Building the Kantorovich potential of five electrons on 11 sites of a honeycomb lattice

A finite lattice model has five electrons, at most one per site. Along two unit vectors at 60°, the sites are A (1,0), B (3,0), C (4,0), D (1,1), E (2,1), F (4,1), G (0,2), H (2,2), J (3,2), K (0,3), L (1,3):

  A   B C
   D E   F
  G   H J
   K L

The softened Coulomb pair energy 120/√(r² + 2) is rounded to w = 69, 54, 49, 40, 36, 32, 31 at squared distances r² = 1, 3, 4, 7, 9, 12, 13. The mean occupations are ρ = A 0.45, B 0.35, C 0.45, D 0.25, E 0.4, F 0.65, G 0.35, H 0.65, J 0.3, K 0.7, L 0.45. A plan is a mixture of configurations (lists of occupied sites) with these means, and V is the least mean repulsion of any plan. No quantum state with these occupations has less.

The pair energies are
   B  C  D  E  F  G  H  J  K  L
A 49 36 69 54 31 54 40 32 40 36
B    69 54 69 54 40 54 49 36 40
C       40 54 69 32 49 54 31 36
D          69 36 69 54 40 54 49
E             49 54 69 54 49 54
F                31 54 69 32 40
G                   49 36 69 54
H                      69 54 69
J                         40 54
K                            69

Given any potential u on the sites, call a configuration's repulsion minus its sum of u its net energy. If c is the lowest of the 462 net energies, averaging gives V ≥ c + Σ u_i ρ_i. Start from the potential of ρ less the one unit of charge nearest the site (its own first), rounded: u = A 158, B 191, C 176, D 198, E 219, F 175, G 182, H 218, J 194, K 180, L 197. The lowest is CEGJL, with c = 482 − 176 − 219 − 182 − 194 − 197 = −486, so V ≥ −486 + 946.25 = 460.25.

If every lowest configuration has at most k electrons in a set S, but ρ(S) > k, raising u on S by δ gains δ(ρ(S) − k), until a fuller configuration ties. Each step scans many sets for an S with a large gain. It lists the configurations that are lowest, then one that ties with them soonest and its present net energy.
1. S = ADFKL has ρ = 2.5 but gets 1 from CEGJL. ACEJK has 2 there, at 444 − 158 − 176 − 219 − 194 − 180 = −483, so δ = 3. Now u = (161, 191, 176, 201, 219, 178, 182, 218, 194, 183, 200), c = −489, V ≥ 464.75.
2. S = CFGHKL has ρ = 3.25 but gets at most 3 from ACEJK, ACGJL, BDFHK, BDFKL, CDGJL, CEGJL. BFGHL has 4 there, at 485 − 191 − 178 − 182 − 218 − 200 = −484, so δ = 5. Now u = (161, 191, 181, 201, 219, 183, 187, 223, 194, 188, 205), c = −504, V ≥ 466.
3. S = ABCEHKL has ρ = 3.45 but gets at most 3 from ACGJL, BDFHK, BDFKL, BFGHL, CDGJL, CEGJL. ABFHK has 4 there, at 444 − 161 − 191 − 183 − 223 − 188 = −502, so δ = 2. Now u = (163, 193, 183, 201, 221, 183, 187, 225, 194, 190, 207), c = −510, V ≥ 466.9.
4. S = GK has ρ = 1.05 but gets 1 from ABFHK, ACGHL, ACGJL, ACHJK, AEFHK, AEFKL, BDFHK, BDFKL, BFGHL, CEGJL. BFGHK has 2 there, at 473 − 193 − 183 − 187 − 225 − 190 = −505, so δ = 5. Now u = (163, 193, 183, 201, 221, 183, 192, 225, 194, 195, 207), c = −515, V ≥ 467.15.
5. S = CF has ρ = 1.1 but gets 1 from ABFHK, ACGHL, ACGJL, ACHJK, AEFHK, AEFKL, BDFHK, BDFKL, BFGHK, BFGHL, CEGJL. CDFHK has 2 there, at 473 − 183 − 201 − 183 − 225 − 195 = −514, so δ = 1. Now u = (163, 193, 184, 201, 221, 184, 192, 225, 194, 195, 207), c = −516, V ≥ 467.25.

The lowest configurations can now be mixed into ρ, and such a plan attains the bound:
probability | configuration | repulsion | sum of u
0.2 | CEGJL | 54 + 32 + 54 + 36 + 54 + 54 + 54 + 36 + 54 + 54 = 482 | 998
0.15 | AEFKL | 54 + 31 + 40 + 36 + 49 + 49 + 54 + 32 + 40 + 69 = 454 | 970
0.15 | BDFHK | 54 + 54 + 54 + 36 + 36 + 54 + 54 + 54 + 32 + 54 = 482 | 998
0.1 | ABFHK | 49 + 31 + 40 + 40 + 54 + 54 + 36 + 54 + 32 + 54 = 444 | 960
0.1 | ACHJK | 36 + 40 + 32 + 40 + 49 + 54 + 31 + 69 + 54 + 40 = 445 | 961
0.1 | CDFHK | 40 + 69 + 49 + 31 + 36 + 54 + 54 + 54 + 32 + 54 = 473 | 989
0.05 | ACGHL | 36 + 54 + 40 + 36 + 32 + 49 + 36 + 49 + 54 + 69 = 455 | 971
0.05 | AEFHK | 54 + 31 + 40 + 40 + 49 + 69 + 49 + 54 + 32 + 54 = 472 | 988
0.05 | BFGHK | 54 + 40 + 54 + 36 + 31 + 54 + 32 + 49 + 69 + 54 = 473 | 989
0.05 | BFGHL | 54 + 40 + 54 + 40 + 31 + 54 + 40 + 49 + 54 + 69 = 485 | 1001
Hence V = 0.2·482 + 0.15·454 + 0.15·482 + 0.1·444 + 0.1·445 + 0.1·473 + 0.05·455 + 0.05·472 + 0.05·473 + 0.05·485 = 467.25, which is 91.07 below the mean field, Σ_{i<j} w_ij ρ_i ρ_j ≈ 558.32. Relative to that 91.07, the gap was 7.7% initially, 2.7% after step 1, 0.38% after step 3 and 0.11% after step 4.